A particle in a convex hexagon

The vertices are A(0, 0), B(10, 0), C(10, 4), D(9, 5), E(1, 5) and F(0, 4). Bound the lowest eigenvalue λ of the continuum −∇² with hard walls.

Bounds are rounded outwards (lower ones down, upper ones up), and mean energies are rounded up. Gaps and errors come from the printed bounds.

Each side has a linear function d that vanishes on it, and a point's distance from it is d/|∇d|.

side | function | length | value at (5, 3) | length/distance
AB | d₁ = y | 10 | 3 | 10/3
BC | d₂ = 10 − x | 4 | 5 | 4/5
CD | d₃ = 14 − x − y | √2 | 6 | 1/3
DE | d₄ = 5 − y | 8 | 2 | 4
EF | d₅ = x + 4 − y | √2 | 6 | 1/3
FA | d₆ = x | 4 | 5 | 4/5

The area is S = 49, the perimeter P = 28.828, and the last column adds up to Q = 9.6000. As d₁ + d₄ = 5, the inradius is R ≤ 5/(1 + 1) ≤ 2.500. With j = 2.4048255… the first zero of J₀, the classical inequalities for convex regions give:

name | inequality | bound
Hersch | λ ≥ (π/2R)² | 0.3947
Makai | λ ≥ (πP/4S)² | 0.2135
Faber–Krahn | λ ≥ πj²/S | 0.3707
Pólya–Szegő | λ ≤ j²Q/2S | 0.5666
Pólya | λ ≤ (πP/2S)² | 0.8541

Next, |∇ψ|² = (∂yψ)² + (∂xψ)². The longest chords in these directions are 5×(0, 1) (between E and (1, 0)) and 10×(1, 0) (between F and C). On a chord t×v, the squared derivative along v costs at least π²/t², so λ ≥ π²(1/25 + 1/100) ≥ 0.4934.

Barta's bound is the infimum of −∇²φ/φ for a positive φ. With φ = d₁ d₂ d₄ d₆ that ratio is

2/(d₁d₄) + 2/(d₂d₆).

Exact Bernstein coefficients on 17 triangles show it to be at least 0.399. At (5, 2.5), where d = (2.5, 5, 6.5, 2.5, 6.5, 5), it is 0.4000. This bound is at least as good as Hersch's.

Crouzeix–Raviart elements prove λ₂ ≥ 0.789, so Temple's bound is mean − variance/(0.789 − mean). The trial states are d₁d₂d₃d₄d₅d₆ times a polynomial. The mean energy and variance below belong to the polynomial that is best for Temple, and Rayleigh's upper bound has its own.

degree | terms | mean | variance | Temple | Rayleigh | gap/Rayleigh | time
0 | 1 | 0.6226 | 0.325 | no bound | 0.6226 | – | 10 ms
1 | 3 | 0.5121 | 0.0345 | 0.3875 | 0.5079 | 24% | 10 ms
2 | 6 | 0.5039 | 0.02385 | 0.4202 | 0.5016 | 16% | 10 ms
4 | 15 | 0.50354 | 0.01866 | 0.4381 | 0.4970 | 12% | 20 ms
6 | 28 | 0.5013 | 0.01465 | 0.4503 | 0.4957 | 9.2% | 40 ms
8 | 45 | 0.49951 | 0.01183 | 0.4586 | 0.49519 | 7.4% | 60 ms

Lehmann–Goerisch with 621 quintic finite-element functions gives 0.4949241 ≤ λ ≤ 0.4949248. Measured from the latter, Temple's error at degree 8 is about 140 times Rayleigh's. At F, with 135.0°, ψ grows as r^1.33, but these polynomials as r².